Confining the equilibrium size of ²Σu⁺ in three electrons on charges 3/4, 3/2 and 3/4 (line)

Three electrons move in the continuum around fixed point charges: X(1), X(2) and X(3) lie on a line in that order, with spacing R. In atomic units Ĥ = h₁ + h₂ + h₃ + 1/r₁₂ + 1/r₁₃ + 1/r₂₃ + C/R, with h = −∇²/2 − (3/4)/r_X(1) − (3/2)/r_X(2) − (3/4)/r_X(3). Here C/R is the centres' exact repulsion, so C is 2·(9/8)/1 + (9/16)/2 = 2.53125. The point group is D∞h, of whose rotations about the z axis only multiples of 45° are used to sort the states. E(R) is the lowest level in ²Σu⁺ (transforming like z). Where is its minimum, with the shape held fixed?

Bounds are rounded outwards (lower ones down, upper ones up), C is rounded down in the bound for small R, and each chord's constant term comes from its rounded slope. Gaps and the percentage come from the printed numbers, and the gaps are rounded up.

At each size, h is replaced by certified lower bounds on its levels, and 1/r₁₂ by the smaller (Q r₁₂ Q)⁻¹ on a set Q of orbital pairs. That is Bazley's lower bound on E, and it also gives a ρ below the next level. A normalized ψ of K correlated Gaussians gives the upper bound λ, with residual r = (Ĥ − λ)ψ. For a shift c that makes Ĥ + c positive, (Ĥ − E)(Ĥ − ρ)/(Ĥ + c) ≥ 0. This weighted form of Temple's inequality puts E within the gap μ(ρ + c)/(ρ − λ) of λ, for a certified μ ≥ ⟨r|(Ĥ + c)⁻¹|r⟩, rounded up far enough to cover the rounding of λ. An uncertified scan with a small basis locates the well and guides the choice of sizes. At R = 1.85, where ρ = −1.957 and c = 9.232:

K | λ | weighted gap
16 | −1.972 | 0.0200·7.275/0.015 ≤ 9.700
32 | −1.980 | 0.00645·7.275/0.023 ≤ 2.041
64 | −1.982 | 0.00189·7.275/0.025 ≤ 0.550
128 | −1.983 | 0.000394·7.275/0.026 ≤ 0.111
256 | −1.9832 | 8.97×10⁻⁵·7.275/0.0262 ≤ 0.0250

The well's lowest upper bound is U = −1.9832, at R = 1.85. Other sizes, each with its own c, can do with fewer Gaussians where they lie well above that:

R | Bazley | ρ | K | λ | weighted gap | best lower bound L | seconds
0.65 | −1.2108 | −1.211 | 64 | −1.101 | no bound | −1.2108 | 24
1.2 | −1.9208 | −1.905 | 64 | −1.878 | no bound | −1.9208 | 29
1.4 | −1.9860 | −1.945 | 64 | −1.943 | no bound | −1.9860 | 23
1.85 | −2.0198 | −1.957 | 256 | −1.9832 | 8.97×10⁻⁵·7.275/0.0262 ≤ 0.0250 | −2.0082 | 250
2.7 | −1.9816 | −1.914 | 256 | −1.9417 | 7.88×10⁻⁵·7.449/0.0277 ≤ 0.0212 | −1.9629 | 260
3.5 | −1.9218 | −1.859 | 256 | −1.8917 | 6.40×10⁻⁵·7.418/0.0327 ≤ 0.0146 | −1.9063 | 260
5.5 | −1.8582 | −1.787 | 256 | −1.81933 | 2.99×10⁻⁵·7.753/0.03233 ≤ 0.00718 | −1.82651 | 250
9 | −1.8185 | −1.751 | 128 | −1.78546 | 4.25×10⁻⁵·7.968/0.03446 ≤ 0.00983 | −1.79529 | 60

Scaling lengths by R turns R²Ĥ into a kinetic energy plus R times a fixed potential, so R²E is concave and lies above its chords. Between sizes a and b, R²(E − U) is therefore at least its own chord less |U|(R − a)(b − R). Give each size with L > U the reach w = R√((L − U)/|U|), rounded down. By Cauchy–Schwarz, E stays above U between two sizes whose reaches add up to more than the step between them:

R | L − U | w | w + next w, against the step
0.65 | 0.7724 | 0.405 | 0.617 > 0.55
1.2 | 0.0624 | 0.212 | —
1.4 | −0.0028 | no reach | —
1.85 | −0.0250 | no reach | —
2.7 | 0.0203 | 0.273 | 0.962 > 0.8
3.5 | 0.0769 | 0.689 | 2.229 > 2
5.5 | 0.15669 | 1.54 | 4.31 > 3.5
9 | 0.18791 | 2.77 | —

For small R, uniting the centres and dropping the electrons' repulsion (each at least a 1s level, charge 3) gives E ≥ −13.5 + 2.5312/R, which is at least −0.85 up to R = 0.2. Its reach there is 0.151, and 0.556 > 0.45 joins it to R = 0.65. Over R ≤ 9, then, E is lowest between R = 1.2 and 2.7 (±38%), which proves a local minimum. The chords there, rounded down to R²E ≥ 3.9937 − 5.6331R, 5.3802 − 6.6234R and 9.3122 − 8.7488R, keep E above −1.987, −2.039 and −2.055, so that minimum is in [−2.055, −1.9832]. Reaching R = 9 from there costs at least 0.18791.